Rydberg blockade on a king's graph with vacancies (43 atoms), at detuning Δ = −1

43 atoms sit on a square grid of spacing 1 (dots are empty):
  1  2  3  4  5  6  7
  8  9 10 11 12 13  .
  . 14 15 16 17 18  .
 19  . 20 21 22 23 24
 25 26  . 27 28 29 30
 31 32 33 34 35 36 37
 38 39 40 41  . 42 43
A radius of 1.6 blockades 123 pairs. No such pair may be doubly excited. In units of half the Rabi frequency, H = −Σ σˣᵢ − Δk on the allowed configurations, where k counts excited atoms and Δ = −1. Bound the lowest energy E₀.

Bounds, including those on Hψ/ψ, ⟨k⟩ and the cliques' levels, are rounded outwards (lower ones down, upper ones up). Widths come from the printed bounds.

Keeping the blockade only inside the cliques {1,2,8,9}, {3,4,10,11}, {5,6,12,13}, {7}, {14}, {15,16,20,21}, {17,18,22,23}, {19,25,26}, {24,29,30}, {27,28,34,35}, {31,32,38,39}, {33,40,41}, {36,37,42,43} enlarges the space, which can only lower the energy. Each clique is then a superatom whose drive grows as √size, with lowest level −(−1 + √(1 + 4×4))/2 > −1.562, −(−1 + √(1 + 4×3))/2 > −1.303 and −(−1 + √(1 + 4×1))/2 > −0.619, so E₀ ≥ −8×1.562 − 3×1.303 − 2×0.619 = −17.643. Keeping it inside the larger parts {1…21} and {22…43}, with 2460 and 2950 states, certified diagonalization gives E₀ ≥ −7.524 − 7.744 = −15.268.

Off-diagonal elements are ≤ 0, so E₀ ≥ min Hψ/ψ for any ψ > 0 (Barta). The N(k) configurations with k excitations leave at most F(k) atoms free to be excited. Take ψ = 0.42ᵏ. Then Hψ/ψ (last column) is lowest for an excited set that leaves the most free:
k | N | F | −k/0.42 + k − 0.42F ≥
0 | 1 | 43 | −18.06
1 | 43 | 40 | −18.19
2 | 780 | 36 | −17.89
3 | 7838 | 33 | −18.01
4 | 48,216 | 30 | −18.13
5 | 189,629 | 26 | −17.83
6 | 484,085 | 23 | −17.95
7 | 798,431 | 20 | −18.07
8 | 831,175 | 16 | −17.77
9 | 521,849 | 13 | −17.89
10 | 183,705 | 9 | −17.59
11 | 32,732 | 7 | −18.14
12 | 2449 | 3 | −17.84
13 | 44 | 0 | −17.96
So this ψ gives E₀ ≥ −18.19. From above, ψ = 0.35ᵏ weights the rows by N×0.1225ᵏ, mostly k = 0 (2.0%), k = 1 (10.4%), k = 2 (23.2%), k = 3 (28.5%), k = 4 (21.5%), k = 5 (10.4%) and k = 6 (3.2%). The unrounded weights give ⟨k⟩ ≥ 3.05032, so E₀ ≤ −(−1 + 2/0.35)⟨k⟩ ≤ −14.38.

Now let ψ be any function of k. Barta gives E₀ ≥ −17.97 if every ratio r(k) = ψ(k+1)/ψ(k) has F(k)r(k) ≤ 17.97 + k − k/r(k−1). Rounding each down:
  r(0) = 17.97/43 → 0.4179
  r(1) = (17.97 + 1 − 1/0.4179)/40 → 0.4144
  r(2) = (17.97 + 2 − 2/0.4144)/36 → 0.4206
  r(3) = (17.97 + 3 − 3/0.4206)/33 → 0.4193
  r(4) = (17.97 + 4 − 4/0.4193)/30 → 0.4143
  r(5) = (17.97 + 5 − 5/0.4143)/26 → 0.4192
  r(6) = (17.97 + 6 − 6/0.4192)/23 → 0.4198
  r(7) = (17.97 + 7 − 7/0.4198)/20 → 0.4147
  r(8) = (17.97 + 8 − 8/0.4147)/16 → 0.4174
  r(9) = (17.97 + 9 − 9/0.4174)/13 → 0.4159
  r(10) = (17.97 + 10 − 10/0.4159)/9 → 0.4361
  r(11) = (17.97 + 11 − 11/0.4361)/7 → 0.5352
  r(12) = (17.97 + 12 − 12/0.5352)/3 → 2.5161
and finally 17.97 + 13 − 13/2.5161 ≈ 26 ≥ 0. This is a tridiagonal eigenproblem with squared off-diagonals (k+1)F(k) = 43, 80, 108, 132, 150, 156, 161, 160, 144, 130, 99, 84, 39. Rayleigh's upper bound replaces F(k) by its mean (k+1)N(k+1)/N(k), giving 43, 72.6, 90.4, 98.4, 98.3, 91.9, 80.8, 66.6, 50.9, 35.2, 21.6, 10.8, 3.04.

Barta's and Rayleigh's bounds, each optimized separately, with parameters counted after symmetry and widths relative to the 14.39 that driving provably gains:
  ψ(k), from the two tridiagonal eigenvalues (13 parameters): [−17.97, −14.39], 25%
The larger parts do better from below, and narrow that to [−15.268, −14.39], 6.1%.

Elsewhere ψ(k) gives [−9.14, −8.23] at Δ = −4, [−23.54, −18.06] at Δ = 0, [−39.70, −30.23] at Δ = 2 and [−261.97, −260.15] at Δ = 20. For large Δ the ends approach −13Δ − 39/Δ and −13Δ − 3.04/Δ.